Casimir inequalities for a spin-½ Heisenberg strip with two sites, two triangles and four squares per cell

Each cell n ∈ ℤ has spins aₙ and bₙ of length ½ (ħ = 1), and

H = Σₙ [aₙ·bₙ + bₙ·aₙ₊₂ + 2 (aₙ·aₙ₊₁ + aₙ·aₙ₊₂ + bₙ·bₙ₊₁)].

Bound the ground-state energy per cell, e, in exact rationals by adding angular momenta.

Bounds and percentage ranges are rounded outwards (lower ends down, upper ends up), but a fraction's decimal after ≈ is rounded to the nearest. The gap and percentages come from the printed bounds.

Averaged over n, let x = ⟨aₙ·bₙ + bₙ·aₙ₊₂⟩/2, y = ⟨aₙ·aₙ₊₁⟩, z = ⟨aₙ·aₙ₊₂⟩ and u = ⟨bₙ·bₙ₊₁⟩, so that e = 2x + 2y + 2z + 2u. A block here is two groups of spins, with one coupling inside each and one between them. The pairs in a group of total length A add up to [A(A + 1) − Σs(s + 1)]/2, and groups of lengths A ≥ B have a scalar product in [−B(A + 1), AB]. A block's lowest level, averaged over its images under the lattice's symmetries, is a linear inequality on the means, and a linear program combines these.

Single bonds give x ≥ −3/4, y ≥ −3/4, z ≥ −3/4 and u ≥ −3/4, so e ≥ −3/2 − 3/2 − 3/2 − 3/2 = −6.

Blocks of three spins:
- (a₁ + b₁ + a₃)² ≥ 3/4 (spin ½ or more) puts its three pairs' sum at or above (3/4 − 3×3/4)/2, so 2x + z ≥ −3/4 (the last optimum had −9/4).
- (a₁ + a₂ + a₃)² ≥ 3/4 (spin ½ or more) puts its three pairs' sum at or above (3/4 − 3×3/4)/2, so 2y + z ≥ −3/4 (was −9/4).
- b₂·(b₁ + b₃) ≥ −½×(1 + 1), so u ≥ −1/2 (was −3/4).
Then e = (2x + z) + (2y + z) + 2u ≥ −3/4 − 3/4 − 1 = −5/2 = −2.5. An optimal point is x = −1/8, y = −1/8, z = −1/2, u = −1/2. Such blocks of four, five or six gain nothing in x, y, z and u alone.

Bring in the uncoupled p = ⟨bₙ·aₙ₊₁⟩, q = ⟨aₙ·bₙ₊₁ + bₙ·aₙ₊₃⟩/2 and r = ⟨bₙ·bₙ₊₂⟩, which must cancel in the end:
- With b₁ + a₂ + b₃ + a₄ of length 0, 1 or 2, 4 b₂·(b₁ + a₂ + b₃ + a₄) + b₁·a₂ + b₁·b₃ + b₁·a₄ + a₂·b₃ + a₂·a₄ + b₃·a₄ is at least 0 − 3/2 = −3/2, −4 − 1/2 = −9/2 or −6 + 3/2 = −9/2, so 8x + z + 8u + 2p + 2q + r ≥ −9/2.
- a₃·(a₁ + a₅) ≥ −½×(1 + 1), so z ≥ −1/2.
- With a₁ + a₃ of length 0 or 1, −2 b₂·(a₁ + a₃) + a₁·a₃ is at least 0 − 3/4 = −3/4 or −1 + 1/4 = −3/4, so z − 2p − 2q ≥ −3/4.
- b₁·b₃ ≤ ½×½, so r ≤ 1/4.
Then e = (1/4)(8x + z + 8u + 2p + 2q + r) + (2y + z) + (1/2)z + (1/4)(z − 2p − 2q) − (1/4)r ≥ −9/8 − 3/4 − 1/4 − 3/16 − 1/16 = −19/8 = −2.375. An optimal point is x = −1/16, y = −1/8, z = −1/2, u = −1/2, p = 0, q = 1/8, r = 1/4.

All two-group blocks of up to six among nine consecutive spins (ordered a₁, b₁, a₂, …), with 13 unknowns, give e ≥ −680/299 ≈ −2.2742 from 11 inequalities, a separate certificate that is not printed. The uncoupled p, q and r were picked with hindsight, by trying subsets of the means in this program's certificate.

From above, take products of blocks in which two groups at full length are coupled to their least total spin. The projection theorem gives the moments, and a bond between blocks has their product. Periods of 1, 2, 3 and 4 cells were searched.
- Single spins, repeated every two cells: point a₁, b₂ up and b₁, a₂ down. Then x = −1/4, y = −1/4, z = 1/4 and u = −1/4, so e ≤ −1.
- Pairs, repeated every two cells: couple a₁ with a₂ to a singlet, so that ⟨a₁·a₂⟩ = −3/4; likewise b₁ with b₂. Then x = 0, y = (−3/4 + 0)/2 = −3/8, z = 0 and u = (−3/4 + 0)/2 = −3/8, so e ≤ −3/2 = −1.5.
- Up to four spins, repeated every four cells: couple a₁ + a₄ (spin 1) with a₂ + a₃ (spin 1) to a singlet, so that, for example, ⟨a₁·a₂⟩ = −1/2; couple b₁ with b₂ to a singlet, so that ⟨b₁·b₂⟩ = −3/4; likewise b₃ with b₄. Then x = 0, y = (−2×1/2 + 1/4 + 0)/4 = −3/16, z = (−2×1/2 + 2×0)/4 = −1/4 and u = (−2×3/4 + 2×0)/4 = −3/8, so e ≤ −13/8 = −1.625.

Numerically, weighted clusters of 13 spins certify e ≥ −2.041 (2 s for the best cluster tried), and a matrix-product state of bond dimension 32 certifies e ≤ −1.947 (1 s). The gap between the rational bounds −680/299 (from all two-group blocks) and −13/8 is 0.649, about 33% of |e| ≈ 1.947. By the numerical bounds, the rational lower bound's own error is 35 to 51% of that gap.

The matrix-product state has x = −0.119, y = −0.199, z = −0.236, u = −0.420, p = 0.106, q = 0.052 and r = 0.172 (uncertified). Its excess over −19/8 is the sum of each inequality's slack times its multiplier:

inequality | slack | multiplier | product
8x + z + 8u + 2p + 2q + r ≥ −9/2 | 0.440 | 1/4 | 0.110
2y + z ≥ −3/4 | 0.116 | 1 | 0.116
z ≥ −1/2 | 0.264 | 1/2 | 0.132
z − 2p − 2q ≥ −3/4 | 0.198 | 1/4 | 0.050
r ≤ 1/4 | 0.078 | 1/4 | 0.020

These products, from the rounded means, add up to 0.428.

With coupling J on the y, z and u bonds, e = 2x + Jy + Jz + Ju. Keep to coupled pairs. Other blocks then matter too:
- b₁·(a₁ + a₃) ≥ −½×(1 + 1), so x ≥ −1/2.
- b₁·(a₁ + b₂ + a₃) ≥ −½×(3/2 + 1), so 2x + u ≥ −5/4.
- a₃·(b₁ + a₂ + b₃) ≥ −½×(3/2 + 1), so 2x + y ≥ −5/4.
- a₃·(b₁ + a₂ + b₃ + a₄) ≥ −½×(2 + 1), so x + y ≥ −3/4.
- b₂·(b₁ + a₂ + b₃ + a₄) ≥ −½×(2 + 1), so x + u ≥ −3/4.

J | optimal x, y, z, u | e ≥
0 to 1/2 | −1/2, −1/4, 1/4, −1/4 | −1 − (1/4)J
1/2 to 1 | −3/8, −3/8, 0, −3/8 | −3/4 − (3/4)J
1 to 2 | −1/4, −1/4, −1/4, −1/2 | −1/2 − J
2 to 4 | −1/8, −1/8, −1/2, −1/2 | −1/4 − (9/8)J